A one-dimensional cluster A₃BC with contact forces

The real line holds three bosons A of mass 2, one particle B of mass 1 and one particle C of mass 5. H = Σpᵢ²/2mᵢ + Σgᵢⱼδ(xᵢ − xⱼ) over ten pairs (ħ = 1), where g(AA) = 1, g(AB) = −2, g(AC) = −1 and g(BC) = −4. Is A₃BC stable, and where is the bottom E of its spectrum?

Decimal bounds, including those on the margin of stability, are rounded outwards (lower ones down, upper ones up). Percentages come from the printed bounds.

A pair of reduced mass μ has the cusp exp(−κ|x|), with κ = −μg: κ(AA) = −1 × 1 = −1, κ(AB) = 2 × 2/3 = 4/3, κ(AC) = 1 × 10/7 = 10/7 and κ(BC) = 4 × 5/6 = 10/3. So AB is bound at −½ × 4/3 × 2 = −4/3, AC is bound at −½ × 10/7 × 1 = −5/7 and BC is bound at −½ × 10/3 × 4 = −20/3.

Hall–Post: the internal kinetic energy is the sum of the pairs' relative ones with weights (mᵢ + mⱼ)/12, and each weight divides that pair's energy. Dropping the AA repulsion leaves E ≥ −3 × (4/3)/(1/4) − 3 × (5/7)/(7/12) − (20/3)/(1/2) = −4852/147 ≥ −33.0069.

Barta: E is at least the least Hψ/ψ of any positive ψ. The product ψ of the ten cusps cancels every δ, and decays in each gap at the rate a = Σκ of the pairs spanning it. With vᵢ = −∂ᵢ ln ψ/mᵢ, the ten orderings up to reflection have
ordering | a | v | Hψ/ψ = −Σ½mv² | probability, rounded to sum to 1
AAABC | 16/21, 74/21, 58/7, 160/21 | −8/21, −29/21, −50/21, 2/3, 32/21 | −2021/147 | 0.0212
AAACB | 16/21, 74/21, 58/7, 22/3 | −8/21, −29/21, −50/21, 4/21, 22/3 | −5101/147 | 0.0220
AABAC | 16/21, 74/21, 116/21, 160/21 | −8/21, −29/21, −2, −22/21, 32/21 | −4831/441 | 0.0318
AABCA | 16/21, 74/21, 116/21, 16/21 | −8/21, −29/21, −2, 20/21, 8/21 | −2851/441 | 0.3177
AACAB | 16/21, 74/21, 38/7, 22/3 | −8/21, −29/21, −8/21, −20/21, 22/3 | −4441/147 | 0.0336
AACBA | 16/21, 74/21, 38/7, 16/21 | −8/21, −29/21, −8/21, 14/3, 8/21 | −659/49 | 0.3233
ABAAC | 16/21, 38/7, 116/21, 160/21 | −8/21, −14/3, −1/21, −22/21, 32/21 | −879/49 | 0.0206
ABACA | 16/21, 38/7, 116/21, 16/21 | −8/21, −14/3, −1/21, 20/21, 8/21 | −659/49 | 0.2062
ACAAB | 16/21, 116/21, 38/7, 22/3 | −8/21, −20/21, 1/21, −20/21, 22/3 | −4441/147 | 0.0214
BAAAC | 22/3, 38/7, 116/21, 160/21 | −22/3, 20/21, −1/21, −22/21, 32/21 | −5101/147 | 0.0022
The least value, in AAACB and BAAAC, proves E ≥ −5101/147 ≥ −34.7007. The probabilities go as 1/Πa, and averaging with their unrounded values gives E ≤ −12.6850.

The v need not be a gradient. Squaring ∂ᵢ + mᵢvᵢ proves E ≥ −max Σ½mv² whenever the separation speeds of two neighbours, before and after their exchange, add up to at least −2g: −2 for AA, 4 for AB, 2 for AC and 8 for BC. The optimum rounds to this, with v reversed and negated in mirror images.
ordering | v | Σ½mv²
AAABC | −0.32, −1.32, −2.32, −1.29, 1.83 | 16.4315
AAACB | 0, −0.84, −1.84, 0.08, 4.96 | 16.408
AABAC | −1.07, −2.07, −2.73, 0.24, 1.7 | 16.43885
AABCA | −1.23, −2.23, −2.55, 1.2, 1.74 | 16.36465
AACAB | −0.32, −1.32, −0.31, −0.23, 5.35 | 16.4492
AACBA | −0.86, −1.86, −0.52, 3.73, 2.15 | 16.45415
ABAAC | −1.85, −3.94, 0.72, −0.28, 1.36 | 16.4051
ABACA | −2.04, −4.01, 0.31, 0.97, 1.33 | 16.4189
ACAAB | −0.84, −0.63, 0.36, −0.64, 5.33 | 16.4415
BAAAC | −5, 1.09, 0.09, −0.91, 0.88 | 16.4603
In AACBA, for instance, AA has 2 × (−1) = −2, AC has 1.34 + 0.66 = 2 with ACABA, CB has 4.25 + 3.75 = 8 with AABCA and BA has −1.58 + 5.58 = 4 with AACAB. Hence E ≥ −16.4603.

For an upper bound, let the rate in a gap depend freely on the two groups that it separates: a = 2.3 for A–A₂BC, 5.9 for B–A₃C, 8.3 for C–A₃B, 5.1 for A₂–ABC, 6.4 for AB–A₂C, 7.3 for AC–A₂B and 8.1 for BC–A₃.
ordering | probability | v | Σ½mv² | contacts Σga
AAABC | 0.0512 | −1.15, −1.4, −1.5, −0.2, 1.66 | 12.44 | 2.3 + 5.1 − 16.2 − 33.2 = −42
AAACB | 0.0720 | −1.15, −1.4, −1.5, 0.44, 5.9 | 23.42 | 2.3 + 5.1 − 8.1 − 23.6 = −24.3
AABAC | 0.0568 | −1.15, −1.4, −2.2, −0.5, 1.66 | 12.84 | 2.3 − 10.2 − 14.6 − 8.3 = −30.8
AABCA | 0.2050 | −1.15, −1.4, −2.2, 1, 1.15 | 9.525 | 2.3 − 10.2 − 29.2 − 2.3 = −39.4
AACAB | 0.0912 | −1.15, −1.4, −0.26, 0.25, 5.9 | 20.92 | 2.3 − 5.1 − 6.4 − 11.8 = −21
AACBA | 0.2338 | −1.15, −1.4, −0.26, 4.1, 1.15 | 13.18 | 2.3 − 5.1 − 25.6 − 4.6 = −33
ABAAC | 0.0453 | −1.15, −4.1, −0.45, −0.5, 1.66 | 17.07 | −4.6 − 12.8 + 7.3 − 8.3 = −18.4
ABACA | 0.1634 | −1.15, −4.1, −0.45, 1, 1.15 | 13.75 | −4.6 − 12.8 − 7.3 − 2.3 = −27
ACAAB | 0.0637 | −1.15, −1, 0.45, 0.25, 5.9 | 21.49 | −2.3 − 7.3 + 6.4 − 11.8 = −15
BAAAC | 0.0176 | −5.9, −0.25, −0.45, −0.5, 1.66 | 24.81 | −11.8 + 6.4 + 7.3 − 8.3 = −6.4
The unrounded entries give E ≤ −14.8497, and sums of 3, 8 and 24 such functions, with identical particles told apart and then symmetrized, give −14.9964, −15.1965 and −15.2374 (2.8 s).

Against E ≤ −15.2374, relative gaps are 117% for Hall–Post, 128% for Barta and 7.8% for the unrounded v, whose bound is −16.4248 (90 ms). Dropping the AA repulsion lowers that to −19.911. Uncertified, the optimum's multipliers (and the trial state) give probability 0.170 (0.212) to AACBA, 0.143 (0.186) to AABCA and 0.123 (0.154) to ABACA, the trial state's three likeliest orderings, while ⟨δ⟩ is 0.73 (1.01) for AA, 2.20 (1.94) for AB, 2.01 (2.14) for AC and 3.95 (3.85) for BC.

The same bound on the fragments gives thresholds of at least −14.0479 for A + A₂BC, at least −10.8536 for A₂ + ABC, −20/3 for BC + A₃, at least −3.7936 for C + A₃B, at least −3.4037 for AC + A₂B, at least −2.4529 for AB + A₂C and at least −1.3557 for B + A₃C. So A₃BC is stable, by at least 1.1895, or about 7.8% of |E|.